A massless particle in a potential that changes its power: local-energy bounds for a nonlocal operator

In the continuum in three dimensions (ħ = c = 1), H = |p| + V(r), where |p| = √(−∇²) and V = 4r²/√(1 + r²). Bound the lowest level E for ℓ = 0, ℓ = 1 and ℓ = 3. Gaps are relative to the kinetic energy.

Bounds are rounded outwards (lower ones down, upper ones up). Gaps come from the printed numbers.

Dividing out r^ℓ turns each sector into the radial problem in D = 3 + 2ℓ dimensions. The kernel of |p| is negative off the diagonal, so Barta's inequality survives: E ≥ inf L, with L = V + (|p|ψ)/ψ, for any positive ψ. Take ψ = z^h Q(z), with z = a²/(a² + r²), h = (D + 1)/2 and a polynomial Q. Since z^h is the Poisson kernel, |p| acts on it by a derivative in a, and further derivatives give |p|z^(h+j) = z^h Tⱼ(z)/a, with T₀ = 2hz − 1 and Tⱼ₊₁ = Tⱼ + [Tⱼ/2 − (1 − z)(hTⱼ + zTⱼ′)]/(h + j). For each number of terms, a is chosen anew and linear programs choose Q, which is rounded to integers, and interval arithmetic proves each infimum. The tables show L at a few radii, the Ritz upper bound from the same functions, and the gap between the two bounds.

For ℓ = 0, D = 3, and the recursion starts with T₀ = −1 + 4z, T₁ = −1/4 − 2z + 6z², T₂ = −1/8 − z/2 − 3z² + 8z³ and T₃ = −5/64 − z/4 − 3z²/4 − 4z³ + 10z⁴.
- a = 0.8 and Q = 1 give L = V + (−5 + 20z)/4 ≥ 3.17, tightest at r ≈ 0.64. This ψ has ⟨|p|⟩ = 15/8 and ⟨V⟩ ≈ 1.6716.
- a = 1 and Q = 1 + 3z give L = V + (−7 − 8z + 72z²)/(4Q) ≥ 3.26, tightest at r ≈ 0.64.
- a = 1.2 and Q = 1 + 221z + 479z² give L = V + (−4645 − 27100z − 4440z² + 153280z³)/(48Q) ≥ 3.353, tightest at r ≈ 0.65.
- a = 1.2 and Q = 1 − 9z + 73z² − 27z³ give L = V + (−1845 − 2480z − 80880z² + 221440z³ − 86400z⁴)/(384Q) ≥ 3.4142, tightest at r ≈ 0.80.
- a = 1.2 and Q = 83 − 656z + 3185z² − 1153z³ − 457z⁴ + 309z⁵ give L ≥ 3.42206, tightest at r ≈ 1.7.
terms | L(0.12) | L(0.3) | L(0.6) | L(1.5) | L(3) | lower | upper | gap | lower bound's time
1 | 3.70 | 3.48 | 3.18 | 4.85 | 10.47 | 3.17 | 3.547 | 18% | 7 ms
2 | 3.54 | 3.43 | 3.27 | 4.65 | 10.02 | 3.26 | 3.432 | 8.1% | 0.1 s
3 | 3.470 | 3.427 | 3.356 | 4.110 | 7.245 | 3.353 | 3.4246 | 3.4% | 0.1 s
4 | 3.4171 | 3.4230 | 3.4195 | 3.5141 | 3.702 | 3.4142 | 3.42302 | 0.42% | 0.2 s
6 | 3.42349 | 3.42233 | 3.42262 | 3.42475 | 5.959 | 3.42206 | 3.422986 | 0.044% | 0.2 s
With up to eight terms Ritz reaches 3.422984, which leaves a gap of 0.044% of the kinetic energy, itself about 2.12.

For ℓ = 1, D = 5, and the recursion starts with T₀ = −1 + 6z, T₁ = −1/6 − 2z + 8z², T₂ = −1/16 − 3z/8 − 3z² + 10z³ and T₃ = −1/32 − 3z/20 − 3z²/5 − 4z³ + 12z⁴.
- a = 1 and Q = 1 give L = V + (−1 + 6z) ≥ 4.63, tightest at r ≈ 0.69. This ψ has ⟨|p|⟩ = 5/2 and ⟨V⟩ = 16384/(2079π) ≈ 2.5085.
- a = 1.2 and Q = 1 + 2306z give L = V + (−2890 − 34545z + 138360z²)/(9Q) ≥ 4.72, tightest at r ≈ 0.65.
- a = 1.5 and Q = 4 − 15z + 19z² give L = V + (−43 + 750z − 2832z² + 3040z³)/(24Q) ≥ 4.765, tightest at r = 0.
- a = 1.5 and Q = 2 − 8z + z² + 167z³ give L = V + (−2855 + 1236z − 80256z² − 315840z³ + 961920z⁴)/(720Q) ≥ 4.8367, tightest at r ≈ 0 and 0.99.
- a = 1.2 and Q = 119 − 1232z + 5451z² − 6334z³ + 3361z⁴ − 704z⁵ give L ≥ 4.84376, tightest at r ≈ 0.48, 0.91 and 1.6.
terms | L(0.15) | L(0.4) | L(0.8) | L(2) | L(4) | lower | upper | gap | lower bound's time
1 | 4.96 | 4.77 | 4.66 | 7.36 | 14.88 | 4.63 | 5.009 | 13% | 6 ms
2 | 4.85 | 4.77 | 4.75 | 6.73 | 12.74 | 4.72 | 4.850 | 4.4% | 0.1 s
3 | 4.773 | 4.805 | 4.810 | 7.226 | 15.73 | 4.765 | 4.8487 | 2.8% | 0.2 s
4 | 4.8397 | 4.8479 | 4.8406 | 4.9086 | 11.080 | 4.8367 | 4.84454 | 0.27% | 0.2 s
6 | 4.84406 | 4.84382 | 4.84386 | 4.9100 | 14.301 | 4.84376 | 4.844530 | 0.026% | 0.3 s
With up to eight terms Ritz reaches 4.844520, which leaves a gap of 0.026% of the kinetic energy, itself about 2.95.

For ℓ = 3, D = 9, and the recursion starts with T₀ = −1 + 10z, T₁ = −1/10 − 2z + 12z², T₂ = −1/40 − z/4 − 3z² + 14z³ and T₃ = −1/112 − z/14 − 3z²/7 − 4z³ + 16z⁴.
- a = 1.2 and Q = 1 give L = V + (−5 + 50z)/6 ≥ 6.9, tightest at r ≈ 0.93. This ψ has ⟨|p|⟩ = 15/4 and ⟨V⟩ ≈ 3.4343.
- a = 1.5 and Q = 1 − 11z + 63z² give L = V + (−59 + 650z − 12840z² + 35280z³)/(60Q) ≥ 7.026, tightest at r ≈ 1.1.
- a = 1.5 and Q = 3 − 29z + 89z² − 30z³ give L = V + (−288 + 9505z − 84300z² + 191240z³ − 67200z⁴)/(210Q) ≥ 7.063, tightest at r ≈ 1.1.
- a = 1.5 and Q = 146 − 1050z + 1855z² + 3757z³ − 5661z⁴ + 2233z⁵ give L ≥ 7.07668, tightest at r ≈ 1.9.
- With two terms the search removed under 15% of the error, so no bound is listed.
terms | L(0.2) | L(0.6) | L(1.2) | L(2.5) | L(6) | lower | upper | gap | lower bound's time
1 | 7.43 | 7.07 | 7.02 | 10.01 | 23.16 | 6.9 | 7.185 | 6.8% | 6 ms
3 | 7.230 | 7.131 | 7.038 | 8.404 | 21.98 | 7.026 | 7.0788 | 1.3% | 0.2 s
4 | 7.074 | 7.094 | 7.065 | 7.093 | 23.73 | 7.063 | 7.0779 | 0.35% | 0.2 s
6 | 7.0997 | 7.07762 | 7.07693 | 7.552 | 23.73 | 7.07668 | 7.07775 | 0.025% | 0.3 s
With up to eight terms Ritz reaches 7.07775, which leaves a gap of 0.025% of the kinetic energy, itself about 4.20.

The step from ℓ = 0 to ℓ = 1 is between 1.4207 and 1.4225.